Cutting planes from counting electrons and coupling spins: 9 electrons in 7 orbitals of the phenoxy radical with its C5–H10 bond stretched to 1.85 Å

The phenoxy radical (C₆H₅O, SMILES [O]c1ccccc1, with its heavy atoms numbered from the left), with its C5–H10 bond stretched from 1.08 to 1.85 Å. Bond lengths in Å: O–C2 1.24; C4–C5, C5–C6 1.40; C6–C7 1.37. We keep 9 electrons in 7 localized ROHF/6-31G orbitals of the doublet, and freeze the other 40. Filled in the mean field: 1 = sp(O), 2 = π(O–C2), 3 = π(C5–C6–C7), 4 = σ(C5–H10). Half filled: 5 = p(O). Empty: 6 = σ*(C5–H10), 7 = π*(C4–C5–C6).

H = Σ h_pq E_pq + ½ Σ (pq|rs)(E_pq E_rs − δ_qr E_ps), where E_pq = a_p†a_q + b_p†b_q, and a and b annihilate up and down electrons. Our bounds are for this finite model, defined by these rounded integrals, with h_pq = h_qp, (pq|rs) = (qp|rs) = (rs|pq) and all others zero. Repulsion integrals under 6 were replaced by their mean field. All energies are in millihartree.
h11 = −3495, h22 = −2683, h33 = −2236, h44 = −2062, h55 = −2773, h66 = −1813, h77 = −1886, h14 = 2, h23 = −19, h25 = −403, h27 = −21, h35 = 69, h37 = 35, h46 = −239, h57 = −93
(11|11) = 881, (11|22) = 378, (11|33) = 151, (11|44) = 98, (11|55) = 559, (11|66) = 101, (11|77) = 153, (22|22) = 406, (22|33) = 225, (22|44) = 141, (22|55) = 375, (22|66) = 147, (22|77) = 216, (33|33) = 398, (33|44) = 239, (33|55) = 205, (33|66) = 253, (33|77) = 335, (44|44) = 498, (44|55) = 142, (44|66) = 502, (44|77) = 319, (55|55) = 481, (55|66) = 148, (55|77) = 207, (66|66) = 541, (66|77) = 345, (77|77) = 421
(12|12) = 25, (15|15) = 81, (23|23) = 16, (25|25) = 109, (27|27) = 20, (35|35) = 22, (37|37) = 63, (46|46) = 167, (47|47) = 16, (57|57) = 31, (67|67) = 16
(11|23) = −8, (11|25) = 208, (11|27) = 9, (11|35) = −37, (11|46) = 14, (11|57) = 86, (22|23) = 9, (22|25) = 37, (22|27) = −36, (22|35) = −24, (22|46) = 28, (22|57) = 42, (33|23) = 16, (33|25) = −45, (33|27) = 8, (33|37) = 42, (33|46) = 63, (33|57) = −25, (44|23) = −19, (44|25) = −33, (44|27) = 31, (44|35) = 35, (44|37) = −50, (44|57) = −54, (55|25) = 133, (55|35) = −27, (55|46) = 30, (55|57) = 58, (66|23) = −20, (66|25) = −35, (66|27) = 34, (66|35) = 38, (66|37) = −57, (66|46) = 9, (66|57) = −60, (77|23) = −17, (77|25) = −39, (77|27) = 27, (77|35) = 35, (77|37) = −33, (77|46) = 107, (77|57) = −52
(12|15) = 43, (12|17) = 8, (15|17) = 16, (23|25) = −9, (23|27) = −7, (23|35) = −16, (23|37) = 13, (23|46) = −8, (23|57) = 6, (25|27) = 13, (25|35) = −12, (25|46) = −12, (25|57) = 34, (27|35) = 9, (27|37) = −13, (27|46) = 15, (27|57) = −13, (34|47) = −8, (34|67) = −8, (35|37) = −15, (35|46) = 15, (35|57) = −17, (36|47) = −7, (36|67) = −8, (37|46) = −28, (37|57) = 20, (45|47) = −6, (45|67) = −6, (46|57) = −25, (47|67) = 15, (56|67) = −6

How far can a lower bound on the energy E of the lowest doublet be raised by linear inequalities that can be derived by hand, with no new matrix conditions? The variational 2-RDM (two-electron reduced density matrix) lower bound, or bootstrap, is a semidefinite program. Its unknowns are the one- and two-body moments (expectation values), and it minimizes ⟨H⟩ under conditions that the true state meets. The moments that it finds, the minimizer, need not be those of any state. They can be taken real, and averaged over spin rotations and the changes of orbitals' signs that leave H unchanged. For an open shell, averaging over rotations makes the program smaller but the bound weaker. We start with the sum rules ⟨N⟩ = 9, ⟨E_pq N⟩ = 9⟨E_pq⟩ and ⟨S²⟩ = ¾, and with ⟨O†O⟩ ≥ 0 for every O that removes two electrons (the P condition), adds two (Q) or moves one (G). At each step we try several further conditions, and keep the cheapest that gains at least nine tenths as much as the best.

For orbital 1, say, n1 = E11, m1 = 2 − n1, q1 = n1 − 1, S1 is its spin, and z1, s1 and d1 project on zero, single and double occupation. A configuration lists the number of electrons in each orbital. The upper bound comes from a trial state, here the lowest doublet eigenvector, at −14401.875. Its main configurations, with their weights rounded down, are 2222100 92.2%, 2220120 5.1%, 2122101 0.53%, 2212101 0.47%, 2202102 0.47%, 2211111 0.21%. Numbers are computed in floating point unless they are called proved. Proved bounds are rounded outwards. Unproved energies and gains can be off by 1 in their last digit, as we round them so that they add up. Working uses the printed numbers, an expectation value given without working uses the unrounded moments, and a 0 may be a small number rounded.

Step 1. P, Q and G give −14406.753, which leaves a gap of 4.878. We show a few of the moments, rounded, in units of 10⁻⁴. We mostly pick ones that differ a lot from the trial state's, or that a test below depends on.
moment | meaning | trial state | minimizer
d7 | π*(C4–C5–C6) doubly occupied | 73 | 150
m4n6 | holes in σ(C5–H10) times electrons in σ*(C5–H10) | 2160 | 2269
m4n7 | holes in σ(C5–H10) times electrons in π*(C4–C5–C6) | 73 | 202
S5·S6 | spin correlation of p(O) and σ*(C5–H10) | −1 | 220
S5·S7 | spin correlation of p(O) and π*(C4–C5–C6) | −39 | −145
E75 | an electron from p(O) to π*(C4–C5–C6) | −502 | −685
E73² | a pair from π(C5–C6–C7) to π*(C4–C5–C6) | −1402 | −1643
Against the trial state, the minimizer changes the terms of H that move no electrons by +7.62. Among the others, it saves most on moving an electron from p(O) to π*(C4–C5–C6) (−1.56), then a pair from π(C5–C6–C7) to π*(C4–C5–C6) (−1.52), then two electrons from σ(C5–H10) and p(O) to σ*(C5–H10) and π*(C4–C5–C6) (−1.31).

To find the numbered tests, we scan thousands of simple inequalities at the minimizer, and pick a few that it breaks, favouring short ones with a large estimated gain.

(1) The spin of π*(C4–C5–C6) can't pair fully with p(O) and σ*(C5–H10) at once. They have spin j ≤ 1, and its product with a spin ½ is at least −(j + 1)/2. So S7·(S5 + S6) ≥ −s7.
⟨s7 + S5·S7 + S6·S7⟩ = 72 + (−145) + (−23) = −96, which is impossible. The trial state gives 118. Mixing in 96/214 ≈ 45% of the trial state would repair it, so alone it can close at most that much of the gap.

(2) An odd number of electrons in σ(C5–H10), p(O) and σ*(C5–H10) leaves a net spin. With Y = m4 − q5 − n6 and T = S4 − S5 + S6, Y + 2Tz is odd, so its square is at least 1, and averaging over rotations gives 3Y² + 4T² ≥ 3.
⟨Y²⟩ = ⟨1 + m4 + n6 + 2 z4 − s5 + 2 d6 − 2 m4q5 − 2 m4n6 + 2 q5n6⟩ = 10000 + 1158 + 1162 + 2(563) − 9912 + 2(550) − 2(30) − 2(2269) + 2(21) = 78
⟨T²⟩ = ⟨¾ s4 + ¾ s5 + ¾ s6 − 2 S4·S5 + 2 S4·S6 − 2 S5·S6⟩ = ¾(31) + ¾(9912) + ¾(62) − 2(17) + 2(−29) − 2(220) ≈ 6972
⟨3Y² + 4T² − 3⟩ = 3(78) + 4(6972) − 30000 = −1878, which is impossible. The trial state gives 98.

A condition's cost is its number of Lagrange multipliers: one for an equation or inequality, and r(r + 1)/2 for each spin block with r rows, which makes 3724 for P, Q and G. Its gain is the rise in the bound when we add it and solve again.
condition | cost | gain
(1) alone | 1 | 0.288
(2) alone | 1 | 0.722
(1) and (2) | 2 | 0.749
(1) for every choice of orbitals | 105 | 0.300
(2) for every choice of orbitals | 105 | 0.745
We keep (2) alone, and the gap falls to 4.156.

Step 2.
moment | meaning | trial state | minimizer
d7 | π*(C4–C5–C6) doubly occupied | 73 | 138
m3n7 | holes in π(C5–C6–C7) times electrons in π*(C4–C5–C6) | 323 | 444
m4n6 | holes in σ(C5–H10) times electrons in σ*(C5–H10) | 2160 | 2274
S5·S6 | spin correlation of p(O) and σ*(C5–H10) | −1 | 105
E73² | a pair from π(C5–C6–C7) to π*(C4–C5–C6) | −1402 | −1664

(3) The spin of p(O) can couple to π*(C4–C5–C6) only while that holds one electron, and S5·S7 is −¾ in a singlet and ¼ in a triplet. So S5·S7 ≥ −¾ s7.
⟨¾ s7 + S5·S7⟩ = ¾(75) + (−92) ≈ −36, which is impossible. The trial state gives 92. So alone it can close at most 36/128 ≈ 28% of the gap.

(4) An odd number of electrons in π(O–C2), π(C5–C6–C7), p(O) and π*(C4–C5–C6) leaves a net spin. With Y = m2 + m3 − q5 − n7 and T = S2 + S3 + S5 + S7, Y + 2Tz is odd, so 3Y² + 4T² ≥ 3.
⟨Y²⟩ = ⟨1 + m2 + m3 + n7 + 2 z2 + 2 z3 − s5 + 2 d7 + 2 m2m3 − 2 m2q5 − 2 m2n7 − 2 m3q5 − 2 m3n7 + 2 q5n7⟩ = 10000 + 120 + 257 + 351 + 2(14) + 2(83) − 9933 + 2(138) + 2(41) − 2(29) − 2(162) − 2(49) − 2(444) + 2(13) = 5
⟨T²⟩ = ⟨¾ s2 + ¾ s3 + ¾ s5 + ¾ s7 + 2 S2·S3 + 2 S2·S5 + 2 S2·S7 + 2 S3·S5 + 2 S3·S7 + 2 S5·S7⟩ = ¾(91) + ¾(90) + ¾(9933) + ¾(75) + 2(−18) + 2(−42) + 2(6) + 2(−39) + 2(3) + 2(−92) ≈ 7278
⟨3Y² + 4T² − 3⟩ = 3(5) + 4(7278) − 30000 = −873, which is impossible. The trial state gives 92.

(5) X = n6 − m4, the electrons in σ(C5–H10) and σ*(C5–H10) less 2, takes integer values, so X² ≥ X.
⟨X⟩ = ⟨n6 − m4⟩ = 1188 − 1154 = 34
⟨X²⟩ = ⟨m4 + n6 + 2 z4 + 2 d6 − 2 m4n6⟩ = 1154 + 1188 + 2(560) + 2(546) − 2(2274) = 6
⟨½X(X − 1)⟩ = ½(6) − ½(34) = −14, which is impossible. The trial state gives 4.4. So alone it can close at most 14/18.4 ≈ 76% of the gap.

A triangle inequality says that the probabilities of an occupation pattern on three spin orbitals and of its opposite have a nonnegative sum.
condition | cost | gain
(3) alone | 1 | 0.031
(4) alone | 1 | 0.334
(5) alone | 1 | 0.051
(1) alone | 1 | 0.027
(3), (4) and (5) | 3 | 0.346
(5) for every choice of orbitals | 21 | 0.051
(3) for every choice of orbitals | 42 | 0.036
(1) for every choice of orbitals | 105 | 0.035
all triangle inequalities | 728 | 0.183
The last addition has cut the gain of (1) from 0.288 to 0.027. We keep (4) alone, and the gap falls to 3.822.

Step 3.
moment | meaning | trial state | minimizer
z4 | σ(C5–H10) empty | 531 | 562
m4n7 | holes in σ(C5–H10) times electrons in π*(C4–C5–C6) | 73 | 214
S4·S6 | spin correlation of σ(C5–H10) and σ*(C5–H10) | −22 | −23
S5·S6 | spin correlation of p(O) and σ*(C5–H10) | −1 | 29
E73² | a pair from π(C5–C6–C7) to π*(C4–C5–C6) | −1402 | −1697

(6) The spin of σ(C5–H10) can't pair fully with π(C5–C6–C7) and σ*(C5–H10) at once. They have spin j ≤ 1. So S4·(S3 + S6) ≥ −s4.
⟨s4 + S3·S4 + S4·S6⟩ = 25 + (−12) + (−23) = −10, which is impossible. The trial state gives 7.2. So alone it can close at most 10/17.2 ≈ 58% of the gap.

(7) W = S4·S6 − S4·S7 vanishes unless σ(C5–H10) has an unpaired electron. If only orbital 6 has one too, W ≥ −¾, and if only 7 has, W ≥ −¼. If both have, W is 0 in the quartet and ±½√3 in the doublets. So, rounding down, W ≥ −⅞ s4.
⟨⅞ s4 + S4·S6 − S4·S7⟩ = ⅞(25) + (−23) − 16 ≈ −17.1, which is impossible. The trial state gives 8.8. So alone it can close at most 17.1/25.9 ≈ 66% of the gap.

(8) An odd number of electrons in σ(C5–H10), σ*(C5–H10) and π*(C4–C5–C6) leaves a net spin. With Y = m4 − n6 − n7 + 1 and T = S4 + S6 + S7, Y + 2Tz is odd, so 3Y² + 4T² ≥ 3.
⟨Y²⟩ = ⟨1 + 3 m4 − n6 − n7 + 2 z4 + 2 d6 + 2 d7 − 2 m4n6 − 2 m4n7 + 2 n6n7⟩ = 10000 + 3(1149) − 1168 − 364 + 2(562) + 2(548) + 2(133) − 2(2265) − 2(214) + 2(166) = 9775
⟨T²⟩ = ⟨¾ s4 + ¾ s6 + ¾ s7 + 2 S4·S6 + 2 S4·S7 + 2 S6·S7⟩ = ¾(25) + ¾(72) + ¾(99) + 2(−23) + 2(16) + 2(−41) = 51
⟨3Y² + 4T² − 3⟩ = 3(9775) + 4(51) − 30000 = −471, which is impossible. The trial state gives 10.6.

condition | cost | gain
(6) alone | 1 | 0.044
(7) alone | 1 | 0.033
(8) alone | 1 | 0.170
(5) alone | 1 | 0.012
(6), (7) and (8) | 3 | 0.213
(8) for every choice of orbitals | 35 | 0.170
(6) for every choice of orbitals | 105 | 0.044
(7) for every choice of orbitals | 210 | 0.033
all triangle inequalities | 728 | 0.203
We keep (6), (7) and (8), and the gap falls to 3.609.

In one more step we solve with 4 conditions, but the one that we would keep narrows the gap by under 1%. We stop without it.

Erdahl's T1 condition is ⟨O†O + OO†⟩ ≥ 0 for any sum O of products of three annihilators. The three-body terms cancel. T2 is like T1, but for products of a creator followed by two annihilators. T2′ extends T2 by letting each of its two squares add its own single annihilators, on any of the same orbitals, to O.
These three additions cost 5, and close 26% of the gap. Leaving out each addition in turn would lose 0.001, 0.524 and 0.213. For comparison, P, Q and G would leave 1.413 with all of T1 at a cost of 6958, or 0.196 with all of T2′ at a cost of 74781. On top of all of T2′, our inequalities would add next to nothing.

For the member of the multiplet with Sz = S, which S₊ annihilates, instead of the average over rotations, P, Q and G alone would cost 10675 and leave an energy gap of 2.073.

For the conditions that we kept, the Lagrange multipliers write H as a constant plus terms with nonnegative expectation values (a sum-of-squares certificate, too long to print). Rounding them and the trial state, checking in exact arithmetic and rounding the result outwards proves −14405.484 ≤ E ≤ −14401.874.
Evaluating the certificate in the trial state shows where the remaining gap is, rounded so as to add up: 0.366 in P, 0.715 in Q, 2.374 in G, 0.003 in (2), 0.102 in (4) and 0.049 in (6), (7) and (8).